Glauber dynamics of the Blume–Capel model on the anisotropic honeycomb lattice

Every site of the anisotropic honeycomb lattice (each site has 2 zigzag bonds and 1 vertical bond) has a spin +, 0 or −. A configuration's weight has a factor 2/3 per zigzag bond that is ++ or −− (its inverse if +−) and 3/5 per vertical bond that is ++ or −− (its inverse if +−). At rate 1 each site is redrawn given the rest. Bound the generator's least nonzero decay rate Δ, for all large periodic systems whose sides are multiples of 6 cells.

All bounds and ranges are rounded outwards (lower limits down, upper ones up). The percentage width comes from the printed bounds.

Dobrushin's bound. A one-site difference between two coupled copies heals at rate 1. It spreads to a neighbour no faster than its influence, the total variation by which it changes that neighbour's law. So Δ ≥ 1 − Σ influence. Throughout, outside neighbours are treated as independent, even if shared or adjacent, which only adds cases. A site's law, as one neighbour (the partner) changes, with one row for each value of its odds, up to symmetry:
other neighbours | odds +:0:− without the partner | odds if the partner is +, 0, − | influence (decimals rounded up)
zigzag bond:
zigzag 0, vertical 0 | 1:1:1 | 4:6:9, 1:1:1, 9:6:4 | 5/19
zigzag 0, vertical + | 9:15:25 | 4:10:25, 9:15:25, 81:90:100 | 0.2721
zigzag +, vertical − | 100:90:81 | 400:540:729, 100:90:81, 25:15:9 | 0.2706
zigzag +, vertical 0 | 4:6:9 | 16:36:81, 4:6:9, 1:1:1 | 110/399
zigzag +, vertical + | 4:10:25 | 16:60:225, 4:10:25, 9:15:25 | 500/2107
vertical bond:
zigzag +− | 1:1:1 | 9:15:25, 1:1:1, 25:15:9 | 16/49
zigzag +0 | 4:6:9 | 4:10:25, 4:6:9, 100:90:81 | 0.3422
zigzag ++ | 16:36:81 | 16:60:225, 16:36:81, 400:540:729 | 0.3108
With the largest influences rounded up, 1 − (2·110/399 + 1·0.3422) gives Δ ≥ 0.106.

Pairs. Minus the generator is a sum H of projectors hₓ = 1 − (conditional average over site x), which commute unless adjacent, so H² ≥ H + Σ{h,h′} over bonds. Also {h,h′} ≥ −c(h + h′), with c the two sites' maximal correlation given the rest. The largest distinct values:
bond | their odds without each other | joint weights | c²
zigzag | 100:90:81, 100:90:81 | [[10000,13500,18225], [13500,12150,10935], [18225,10935,6561]] | 0.0686
zigzag | 100:90:81, 1:1:1 | [[400,600,900], [540,540,540], [729,486,324]] | 0.0689
zigzag | 100:90:81, 81:90:100 | [[3600,6000,10000], [4860,5400,6000], [6561,4860,3600]] | 0.0685
zigzag | 1:1:1, 1:1:1 | [[4,6,9], [6,6,6], [9,6,4]] | 25/361
vertical | 4:6:9, 4:6:9 | [[16,40,100], [40,60,90], [100,90,81]] | 0.0946
vertical | 4:6:9, 1:1:1 | [[36,60,100], [90,90,90], [225,135,81]] | 0.0993
vertical | 4:6:9, 9:6:4 | [[324,360,400], [810,540,360], [2025,810,324]] | 0.0902
vertical | 1:1:1, 1:1:1 | [[9,15,25], [15,15,15], [25,15,9]] | 256/2401
So c ≤ 5/19 on zigzag bonds and 16/49 on vertical bonds. Then 1 − (2·5/19 + 1·16/49) gives Δ ≥ 137/931.

The coefficient of h may depend on the other sites, which h leaves alone. An exact check shows {h,h′} + ah + a′h′ ≥ 0 with these a, listed by the site's odds without its partner, for partner +, 0, −:
zigzag bond: 4:10:25 → 0.23, 0.19, 0.2; 100:90:81 → 0.28, 0.26, 0.27; 9:15:25 → 0.26, 0.23, 0.24; 25:15:9 → 0.24, 0.23, 0.26; 81:90:100 → 0.27, 0.26, 0.28; 9:6:4 → 0.25, 0.24, 0.28; 25:10:4 → 0.2, 0.19, 0.23; 4:6:9 → 0.28, 0.24, 0.25; 1:1:1 → 0.28, 0.25, 0.28
vertical bond: 16:36:81 → 0.35, 0.25, 0.25; 81:36:16 → 0.25, 0.25, 0.35; 4:6:9 → 0.36, 0.29, 0.31; 9:6:4 → 0.31, 0.29, 0.36; 1:1:1 → 0.34, 0.31, 0.34
Over its bonds, a site's a add up, for example, to 0.24 + 0.28 + 0.29 = 0.81 amid zigzag +0, vertical 0; 0.26 + 0.24 + 0.31 = 0.81 amid zigzag +0, vertical −; 0.2 + 0.27 + 0.34 = 0.81 amid zigzag +−, vertical +; 0.25 + 0.25 + 0.31 = 0.81 amid zigzag +−, vertical 0; 0.27 + 0.2 + 0.34 = 0.81 amid zigzag +−, vertical −; 0.24 + 0.26 + 0.31 = 0.81 amid zigzag 0−, vertical +; 0.24 + 0.28 + 0.29 = 0.81 amid zigzag 0−, vertical 0. The largest possible sum is 0.81, so Δ ≥ 0.19.

Clusters. A semidefinite program shares the products in H² among the bonds and the connected sets of k sites, so that each set's Σb{h,h′} + Σah is ≥ 0 for every boundary. Then Δ ≥ 1 − Σa, summed over the sets that contain a site.
k | shapes | boundary cases | Δ ≥ (each a constant) | Δ ≥ (each a depends on the neighbours) | unknowns in the latter | seconds
2 | 2 | 60 | 0.147 | 0.207 | 42 | 0.1
3 | 2 | 330 | 0.175 | 0.224 | 161 | 5
Without the positive products of non-neighbours, k = 3 gives 0.220.

Upper bound. Δ ≤ ⟨H²⟩/⟨H⟩ for any test function. Take Σεₓuₓ, with u = 1, 0, −1 on +, 0, − and ε alternating in sign. With dₓ = hₓuₓ, the ratio is 1 + 2Σ_bonds Re(ε*ε′)⟨dd′⟩/Σ_sites |ε|²⟨d²⟩. Each average lies between its extremes over all boundary conditions of a surrounding patch:
patch | ⟨d²⟩ | ⟨dd′⟩ zigzag | ⟨dd′⟩ vertical | Δ ≤
6 sites (0.02 s) | 0.492 to 0.574 | 0.105 to 0.138 | 0.136 to 0.174 | 0.398
10 sites (0.05 s) | 0.522 to 0.558 | 0.113 to 0.132 | 0.146 to 0.169 | 0.334
12 sites (0.2 s) | 0.529 to 0.555 | 0.117 to 0.131 | 0.15 to 0.167 | 0.309
Per cell, the last is 1 + (−4·0.117 − 2·0.15)/(2·0.555). So 0.224 ≤ Δ ≤ 0.309, a width of 28% of the upper bound.